A particle in an octomino

A · B ·
C D E F
G H · ·

A to H are unit squares. Bound the lowest eigenvalue λ of the continuum −∇² in the lettered region, with ψ = 0 on its walls. Is the five-point finite-difference eigenvalue a bound here?

Bounds are rounded outwards (lower ones down, upper ones up). Gaps and percentages come from the printed bounds.

Enlarging the region lowers λ, so the enclosing 4×3 box gives λ ≥ π²(1/16 + 1/9) ≥ 1.713. Rounding it into a disc of the same area 8 also lowers it (Faber–Krahn), so λ ≥ 2.4048²π/8 ≥ 2.271. Along a wall-to-wall chord of length ℓ, the kinetic energy is at least π²/ℓ² per unit probability. Summed over the axis-parallel chords through a point, 1/ℓ² is 1/16 + 1/9 = 25/144 in C; 1/16 + 1/4 = 5/16 in D and E; 1/9 + 1/4 = 13/36 in G; 1/4 + 1/4 = 1/2 in H; 1/16 + 1 = 17/16 in F; 1/9 + 1 = 10/9 in A; and no less in B. So λ ≥ 25π²/144 ≥ 1.713.

The inscribed 2×2 rectangle CDGH gives λ ≤ π²/2 ≤ 4.935. A better trial state mixes the normalized ground states of three rectangles, each extended by zero: u₁ on CDGH (2×2, level 4.935), u₂ on CDEF (4×1, level 10.49) and u₃ on ACG (1×3, level 10.97). Where they overlap, (∫uᵢuⱼ, ∫∇uᵢ·∇uⱼ) is (0.360, 1.12) for u₁u₂; (0.486, 1.74) for u₁u₃; (0.171, 0.295) for u₂u₃. These are rounded to the safe side, and ψ = 10u₁ + u₂ + u₃ has ∫ψ² ≥ 119.262 and ∫|∇ψ|² ≤ 572.75, so λ ≤ 4.803.

Hersch's method gives each shared edge its own number p, and adds p∫ψ² over that edge to the energy on one side and −p∫ψ² on the other, which changes nothing in total. Each square then separates into intervals with these Robin coefficients at their ends (∞ at walls), and λ is at least the lowest square's level. The table gives each interval's two coefficients and its ground state, with rounded constants and coordinates measured within the square, and adds up the exact levels, each rounded down.

square | x ends: ground state | y ends: ground state | level ≥
A | (∞, ∞): sin(πx) | (−2.4, ∞): sinh(2.36(1−y)) | 9.86 − 5.56 = 4.30
B | (∞, ∞): sin(πx) | (−2.4, ∞): sinh(2.36(1−y)) | 9.86 − 5.56 = 4.30
C | (∞, 0.2): sin(1.69x) | (0.1, 2.4): sin(1.19(1−y) + 0.46) | 2.85 + 1.42 = 4.27
D | (−0.2, 1.2): sin(0.751(1−x) + 0.56) | (0.6, ∞): sin(1.88(1−y)) | 0.56 + 3.53 = 4.09
E | (−1.2, 2.4): sinh(1.11(1−x) + 0.50) | (∞, 2.4): sin(2.36y) | −1.23 + 5.58 = 4.35
F | (−2.4, ∞): sinh(2.36(1−x)) | (∞, ∞): sin(πy) | −5.56 + 9.86 = 4.30
G | (∞, −0.3): sin(1.35x) | (∞, −0.1): sin(1.50y) | 1.82 + 2.26 = 4.08
H | (0.3, ∞): sin(1.74(1−x)) | (∞, −0.6): sin(1.05y) | 3.03 + 1.10 = 4.13

Hence λ ≥ 4.08, set by G. Subdividing tightens this. Each row below uses the optimal p on its grid for the lower bound, and Rayleigh–Ritz with piecewise biquadratic functions for the upper one. Graded parts grow as 1:3:5:… from both ends.

parts per side | numbers p | functions | lower | upper | gap/upper | time
1 | 8 | 17 | 4.16 | 4.56 | 8.8% | 7 ms
2 equal | 48 | 97 | 4.30 | 4.50 | 4.4% | 10 ms
4 equal | 224 | 449 | 4.387 | 4.476 | 2.0% | 30 ms
8 equal | 960 | 1921 | 4.430 | 4.470 | 0.89% | 80 ms
8 graded | 960 | 1921 | 4.447 | 4.467 | 0.45% | 90 ms
16 graded | 3968 | 7937 | 4.4601 | 4.4655 | 0.12% | 0.4 s

The certificate's 4.08 closes 82% of the gap between Faber–Krahn's 2.271 and the upper bound 4.4655.

On a box, the five-point Laplacian always underestimates λ. On this region it gives, in floating point:

spacing | inner points | eigenvalue | verdict
1/2 | 17 | 4.4523 | too low
1/3 | 49 | 4.5021 | too high
1/4 | 97 | 4.5067 | too high
1/6 | 241 | 4.4997 | too high
1/8 | 449 | 4.4925 | too high
1/12 | 1057 | 4.4835 | too high
1/16 | 1921 | 4.4786 | too high
1/24 | 4417 | 4.4736 | too high

It errs on both sides, so it is no bound of either kind.